Classical Heisenberg spins on the cubic lattice of linked octahedra, with J₁, J₂ and J₄

The infinite cubic lattice of linked octahedra consists of the integer points (x, y, z) with exactly two coordinates divisible by 3, with metric R² = x² + y² + z². Each site has a classical unit vector S in three dimensions, and H = Σ J Sᵢ·Sⱼ, counting each pair once, with couplings labelled by symmetry class.

class | R² | example | pairs per site
1 | 1 | (1,0,0) to (2,0,0) | 1/2
2 | 2 | (1,0,0) to (0,1,0) | 2
4 | 5 | (2,0,0) to (0,1,0) | 4

Bound the ground-state energy per site, E₀, for (J₁, J₂, J₄) = (−20, −13, 6), (8, −4, −7), (6, 1, −1) and (10, 3, 2).

Decimal bounds are rounded outwards (lower ones down, upper ones up). Gaps come from the printed bounds.

The Luttinger–Tisza method relaxes |S| = 1 on every site to ⟨|S|²⟩ = 1 on average. The energy is then a quadratic form in Fourier modes, so E₀ ≥ min λ(k), where λ is the lowest eigenvalue of Λ = ½ Σ J e^(ik·r), summed over the separations r from one sublattice to another. Here k·r = ux + vy + wz, and the sublattices are those of (0,0,1), (0,1,0), (1,0,0), (0,0,2), (0,2,0) and (2,0,0). The nonzero upper entries are
Λ₁₂ = (1/2)J₂ e^(i(v−w)) + (1/2)J₄(e^(i(v+2w)) + e^(i(−2v−w)))
Λ₁₃ = (1/2)J₂ e^(i(u−w)) + (1/2)J₄(e^(i(u+2w)) + e^(i(−2u−w)))
Λ₁₄ = (1/2)J₁ e^(iw)
Λ₁₅ = Λ₂₄ = (1/2)J₂ e^(i(−v−w)) + (1/2)J₄(e^(i(2v−w)) + e^(i(−v+2w)))
Λ₁₆ = Λ₃₄ = (1/2)J₂ e^(i(−u−w)) + (1/2)J₄(e^(i(2u−w)) + e^(i(−u+2w)))
Λ₂₃ = (1/2)J₂ e^(i(u−v)) + (1/2)J₄(e^(i(u+2v)) + e^(i(−2u−v)))
Λ₂₅ = (1/2)J₁ e^(iv)
Λ₂₆ = Λ₃₅ = (1/2)J₂ e^(i(−u−v)) + (1/2)J₄(e^(i(2u−v)) + e^(i(−u+2v)))
Λ₃₆ = (1/2)J₁ e^(iu)
Λ₄₅ = (1/2)J₂ e^(i(−v+w)) + (1/2)J₄(e^(i(2v+w)) + e^(i(−v−2w)))
Λ₄₆ = (1/2)J₂ e^(i(−u+w)) + (1/2)J₄(e^(i(2u+w)) + e^(i(−u−2w)))
Λ₅₆ = (1/2)J₂ e^(i(−u+v)) + (1/2)J₄(e^(i(2u+v)) + e^(i(−u−2v)))

Symmetric points of the zone, with some exact eigenvalues, are:
k₁ = (0°, 0°, 0°): (J₁ − 2J₂ − 4J₄)/2 (×2), −J₁/2 (×3), (J₁ + 4J₂ + 8J₄)/2
k₂ = (60°, 0°, 0°): (J₁ − 2J₂ − 4J₄)/2, −J₁/2 (×2), J₁/2, and two more
k₃ = (60°, 60°, 0°): −J₁/2, J₁/2 (×2), (4J₄ − J₁ − 2J₂)/2, and two more
k₄ = (60°, 60°, 60°): (4J₂ − J₁ − 8J₄)/2, J₁/2 (×3), (4J₄ − J₁ − 2J₂)/2 (×2)

For (−20, −13, 6), in terms of each class's mean C = ⟨Sᵢ·Sⱼ⟩, the energy per site is E = −10C₁ − 26C₂ + 24C₄ ≥ −60. A squared sum of the spins a, b, c, … of a cluster is never negative, and averaging it over the cluster's symmetry images constrains these means. Brackets give the classes of its pairs. Elaborate squares can do better than simple ones, but are listed only where they match the best bound from λ.
On the triangle a (1,0,0), b (2,0,0), c (0,1,0) [ab in class 1; ac in 2; bc in 4], ⟨|b + 2c − a|²⟩ = 6 − 2C₁ − 4C₂ + 4C₄, so L₁ = 3 − C₁ − 2C₂ + 2C₄ ≥ 0. So E + 40 = 10L₁ + 6(1 − C₂) + 4(1 + C₄) ≥ 0.
In floating point, λ = −12, −21.6719, −31.0540, −40 at the symmetric points. The least found is −40, at k₄.
Collinear spins at azimuth k·r + φ on the site at r (one φ for each sublattice), with k = (60°, 60°, 60°), φ = (0°, 0°, 0°, 120°, 120°, 120°), all at polar angle 90° (as whenever none is given), have C = (−1, 1, −1) and E = −40. So E₀ = −40. Relative to the size of the upper bound, the gaps were 50% (bonds) and 0 (squares). The lower bound used only ⟨|S|²⟩ = 1, so it holds for every mode. The uniform mode has eigenvalue −12, so at magnetization M, E ≥ −40 + 28M², and a field h ≥ 56, which adds −hM, saturates the spins.

For (8, −4, −7), E = 4C₁ − 8C₂ − 28C₄ ≥ −40.
On the sites of L₁, ⟨|a + b − 2c|²⟩ = 6 + 2C₁ − 4C₂ − 4C₄, so L₂ = 3 + C₁ − 2C₂ − 2C₄ ≥ 0. So E + 32 = 4L₂ + 20(1 − C₄) ≥ 0.
Here λ = −32, −16.5498, −14, −14 at the symmetric points. The least found is −32, at k₁.
Collinear spins with k = (0°, 0°, 0°), φ = (0°, 0°, 0°, 0°, 0°, 0°) have C = (1, 1, 1) and E = −32. So E₀ = −32. The gaps were 25% (bonds) and 0 (squares).

For (6, 1, −1), E = 3C₁ + 2C₂ − 4C₄ ≥ −9.
On the triangle a (2,0,0), b (0,1,0), c (0,0,1) [bc in 2; ab, ac in 4], L₃ = ⟨|b + c − a|²⟩ = 3 + 2C₂ − 4C₄ ≥ 0. So E + 6 = L₃ + 3(1 + C₁) ≥ 0.
Here λ = −3, −3.3723, −6, −6 at the symmetric points. The least found is −6, at k₃ and k₄.
Coplanar spins with k = (60°, 60°, 60°), φ = (0°, −120°, 120°, 120°, 0°, −120°) have C = (−1, −1/2, 1/2) and E = −6. So E₀ = −6. The gaps were 50% (bonds) and 0 (squares).

For (10, 3, 2), E = 5C₁ + 6C₂ + 8C₄ ≥ −19.
On the tetrahedron a (1,0,0), b (2,0,0), c (0,1,0), d (0,0,1) [ab in 1; ac, ad, cd in 2; bc, bd in 4], L₄ = ⟨|a + 2b + c + d|²⟩ = 7 + 4C₁ + 6C₂ + 8C₄ ≥ 0. So E + 8 = L₄ + (1 + C₁) ≥ 0.
Here λ = −5, −6, −7.4462, −7 at the symmetric points. The least found is −7.4462, at k₃. A grid of N steps along each reciprocal period misses at most B(2π/N)²/8, where B sums bounds on Λ's second derivatives in those phases. With B = 31/3, the grids N = 8, 64, 8192 (refined only where needed, in interval arithmetic) each have the least λ = −7.4462, and so prove E₀ ≥ −8.25, −7.459, −7.4463, in 2 s.
Coplanar spins with k = (60°, 60°, −22.7°), φ = (0°, −164.8°, −164.8°, 150.3°, −44.8°, −44.8°) have C = (−0.87005, 0.42439, −0.66826) and E ≤ −7.1499. Noncoplanar spins, optimized in the 24-site cell with periods (3,3,3), (3,−3,3), (−3,3,3) (directions not listed), have C = (−0.79174, 0.01600, −0.44794) and E ≤ −7.4462. So −7.4463 ≤ E₀ ≤ −7.4462. The gaps were 155% (bonds), 7.4% (squares) and 0.0013% (Luttinger–Tisza, all from the grid and rounding).